Is there a gap in a four-state chain with the moves 10 ↔ 23 and 12 ↔ 21?

Each site of an infinite chain has the states |0⟩, |1⟩, |2⟩, |3⟩, and H = Σhᵢ, where hᵢ acts on 2 consecutive sites as P₁ + P₂ + P₃, with orthogonal projectors on
P₁: |10⟩ − |23⟩
P₂: |12⟩ − |21⟩
P₃: |33⟩
Bound Δ, the infimum of the positive spectrum over all finite defects and domain walls between zero-energy states.

All bounds are rounded outwards (lower ones down, upper ones up).

The moves conserve the counts N(1) + N(2) and N(1) + N(3). Up to period 3, the repeating patterns on which no term acts are 0, 1, 2, 02, 03, 13, 002, 003, 013, 022, 032 and 113.

On 3 sites, h₁+h₂ splits the strings on which it acts into connected classes:
010 023 (and 6 more with this spectrum): [[1,−1], [−1,1]]/2, eigenvalues 0, 1
033 (and 4 more with this spectrum): 1
103 233: [[1,−1], [−1,3]]/2, characteristic polynomial 2x² − 4x + 1, eigenvalues (2 − √2)/2, (2 + √2)/2
110 123 213 (and 3 more with this spectrum): [[1,−1,0], [−1,2,−1], [0,−1,1]]/2, eigenvalues 0, 1/2, 3/2
333: 2

Lower bounds. Let εₘ be the least nonzero level of m consecutive terms with open ends. Terms more than 1 apart commute, so their products are ≥ 0, and ‖h‖ ≤ 1. Squaring the block and adding its translates, as Knabe did, then gives Δ ≥ (mεₘ − 1)/(m − 1), which no length below makes positive. A semidefinite program also looks for a γ for which H² − γH splits into positive m-term pieces and positive distant products, so Δ ≥ γ.
m | largest matrix | εₘ ≥ | in the class of | unknowns in the program | γ | seconds
2 | 3 | 0.2928 | 103 | 3 | none | 0.03
3 | 6 | 0.1339 | 1203 | 28 | none | 0.09
4 | 10 | 0.0761 | 12203 | 194 | none | 0.4
5 | 20 | 0.0489 | 122203 | – | not run | 0.3

Upper bounds. H maps a finite defect in such patterns only to other shapes and positions of it, and any positive level among these is at least Δ (z is the Bloch phase per step, tried at ±1). A search of hundreds of defects for low levels gave these examples:
- …000 1 000… and …000 23 000… form a closed class, which stays in place. On it 2H = [[1,−1], [−1,1]]. Here there is 1 zero mode, and the next level is 1.
- …000 103 000… and …000 233 000… form a closed class, which stays in place. On it 2H = [[1,−1], [−1,3]]. Here the lowest level is (2 − √2)/2 ≤ 0.2929.
- …111 2 111… only hops, in steps of 1. On it 2H = 2 − z − z⁻¹. Its rank is 0 at z = 1 but 1 at z = −1. So a band rises continuously from zero, as about 0.50 times the squared change in wave number.

Hence Δ = 0, and no block of any length could give a positive bound.